Casimir bounds for a Heisenberg magnet on the infinite square lattice of coupled plaquettes

Site i has spin sᵢ and spin vector Sᵢ (ħ = 1), for which its name also stands. Letters name the sites of a cell, subscripts give the cell's coordinates, and H is the sum of h over all translations. Enclose the ground-state energy per cell, e₀, for
  (a) h = a₀₀·b₀₀ + c₀₀·d₀₀ + a₀₀·c₀₀ + b₀₀·d₀₀ + 2a₁₀·b₀₀ + 2c₁₀·d₀₀ + 2a₀₁·c₀₀ + 2b₀₁·d₀₀, with all spins 3/2
  (b) h = 2a₀₀·b₀₀ + 2c₀₀·d₀₀ + 2a₀₀·c₀₀ + 2b₀₀·d₀₀ + 5a₁₀·b₀₀ + 5c₁₀·d₀₀ + 5a₀₁·c₀₀ + 5b₀₁·d₀₀, with all spins 1/2
  (c) h = a₀₀·b₀₀ + c₀₀·d₀₀ + a₀₀·c₀₀ + b₀₀·d₀₀ + 2a₁₀·b₀₀ + 2c₁₀·d₀₀ + 2a₀₁·c₀₀ + 2b₀₁·d₀₀, with all spins 1/2
  (d) h = a₀₀·b₀₀ + c₀₀·d₀₀ + a₀₀·c₀₀ + b₀₀·d₀₀ + 3a₁₀·b₀₀ + 3c₁₀·d₀₀ + 3a₀₁·c₀₀ + 3b₀₁·d₀₀, with all spins 1/2

Bounds are rounded outwards (lower ones down, upper ones up). Percentages come from the rounded numbers as printed.

(a) Giving each term its own lowest eigenvalue, e₀ ≥ −45. Larger blocks can do better, and the addition of angular momenta solves some of them. Translates of a term count as the same term.

If the spins of two groups of sites add up to p ≥ q, the scalar product of their spin vectors is at least −q(p + 1). Allowing stars (a site with some of its neighbours), write h as the sum of the left sides in
  a₁₁·(c₁₀ + b₀₁) ≥ −(3/2)·4 = −6
  b₀₁·(d₀₀ + a₀₁ + d₀₁ + a₁₁) ≥ −(3/2)·7 = −21/2
  c₁₀·(d₀₀ + a₁₀ + d₁₀ + a₁₁) ≥ −21/2
  d₀₀·(c₁₀ + b₀₁) ≥ −6
The shared terms add up: 1 + 1 = 2 for a₀₁·c₀₀, a₁₀·b₀₀, b₀₁·d₀₀, c₁₀·d₀₀. So e₀ ≥ −33. Allowing bipartite blocks (two groups with every bond between them) gains nothing.

For an upper bound, take the state, repeated under the translations (x, y) with x + y even, with
  b₁₀ + c₁₀ + c₂₀ + b₁₁ (spin 6) and d₁₀ coupled to spin 9/2 down, with scalar product −21/2 and ⟨b₁₀ᶻ⟩ = ⟨c₁₀ᶻ⟩ = ⟨c₂₀ᶻ⟩ = ⟨b₁₁ᶻ⟩ = −63/44, ⟨d₁₀ᶻ⟩ = 27/22
  a₀₀ᶻ = a₁₀ᶻ = d₀₀ᶻ = 3/2
In a group of sites at its largest spin p, Sᵢ acts as sᵢ/p times the group's spin, and an inner bond gives sᵢsⱼ. The moments follow from a rule: if spins p and q are coupled to total spin S with Sᶻ = S, the first has the mean z component [S(S+1) + p(p+1) − q(q+1)]/(2S + 2). A bond between separate factors of the state gives ⟨Sᵢᶻ⟩⟨Sⱼᶻ⟩. Two cells give e₀ ≤ [(3/2)·(−63/44) + (−63/44)·(3/2) + (3/2)·(−63/44) + (−63/44)·(3/2) + 2·(−63/44)·(3/2) + 2·(3/2)·(−63/44) + 2·(−63/44)·(3/2) + 2·(3/2)·(−63/44) + (3/2)·(−63/44) − 21/8 + (3/2)·(−63/44) − 21/8 + 2·(−63/44)·(3/2) + 2·(−21/8) + 2·(−63/44)·(3/2) + 2·(−21/8)]/2 = −1197/44 ≤ −27.2045.

Hence −33 ≤ e₀ ≤ −27.2045, a gap of 21% of the trial energy's depth below the spectrum's mean (at 0).

(b) Term by term, e₀ ≥ −21.

Allowing stars, write h as the sum of the left sides in
  3a₁₁·(c₁₀ + b₀₁) ≥ −3·(1/2)·2 = −3
  2b₀₁·(d₀₀ + a₀₁ + d₀₁ + a₁₁) ≥ −2·(1/2)·3 = −3
  2c₁₀·(d₀₀ + a₁₀ + d₁₀ + a₁₁) ≥ −3
  3d₀₀·(c₁₀ + b₀₁) ≥ −3
Here 3 + 2 = 5 for a₀₁·c₀₀, a₁₀·b₀₀; 2 + 3 = 5 for b₀₁·d₀₀, c₁₀·d₀₀. So e₀ ≥ −12. Allowing bipartite blocks gains nothing.

For an upper bound, take the state, repeated in every cell, with
  d₀₀ + a₁₁ (spin 1) and c₁₀ + b₀₁ (spin 1) coupled to spin 0, with scalar product −2
This gives ⟨h⟩ = 5·(−1/2) + 5·(−1/2) + 5·(−1/2) + 5·(−1/2) = −10.

Hence −12 ≤ e₀ ≤ −10, a gap of 20% of the trial energy's depth below the spectrum's mean (at 0).

(c) Term by term, e₀ ≥ −9.

Allowing stars, write h as the sum of the left sides in
  a₁₁·(c₁₀ + b₀₁) ≥ −(1/2)·2 = −1
  b₀₁·(d₀₀ + a₀₁ + d₀₁ + a₁₁) ≥ −(1/2)·3 = −3/2
  c₁₀·(d₀₀ + a₁₀ + d₁₀ + a₁₁) ≥ −3/2
  d₀₀·(c₁₀ + b₀₁) ≥ −1
Here 1 + 1 = 2 for a₀₁·c₀₀, a₁₀·b₀₀, b₀₁·d₀₀, c₁₀·d₀₀. So e₀ ≥ −5. Allowing bipartite blocks gains nothing.

For an upper bound, take the state, repeated in every cell, with
  c₁₀ + b₀₁ (spin 1) and d₀₀ + a₁₁ (spin 1) coupled to spin 0, with scalar product −2
This gives ⟨h⟩ = 2·(−1/2) + 2·(−1/2) + 2·(−1/2) + 2·(−1/2) = −4.

Hence −5 ≤ e₀ ≤ −4, a gap of 25% of the trial energy's depth below the spectrum's mean (at 0).

(d) Term by term, e₀ ≥ −12.

Allowing stars, write h as the sum of the left sides in
  2a₁₁·(c₁₀ + b₀₁) ≥ −2·(1/2)·2 = −2
  b₀₁·(d₀₀ + a₀₁ + d₀₁ + a₁₁) ≥ −3/2
  c₁₀·(d₀₀ + a₁₀ + d₁₀ + a₁₁) ≥ −3/2
  2d₀₀·(c₁₀ + b₀₁) ≥ −2
Here 2 + 1 = 3 for a₀₁·c₀₀, a₁₀·b₀₀; 1 + 2 = 3 for b₀₁·d₀₀, c₁₀·d₀₀. So e₀ ≥ −7. Allowing bipartite blocks gains nothing.

For an upper bound, take the state, repeated in every cell, with
  d₀₀ + a₁₁ (spin 1) and c₁₀ + b₀₁ (spin 1) coupled to spin 0, with scalar product −2
This gives ⟨h⟩ = 3·(−1/2) + 3·(−1/2) + 3·(−1/2) + 3·(−1/2) = −6.

Hence −7 ≤ e₀ ≤ −6, a gap of 17% of the trial energy's depth below the spectrum's mean (at 0).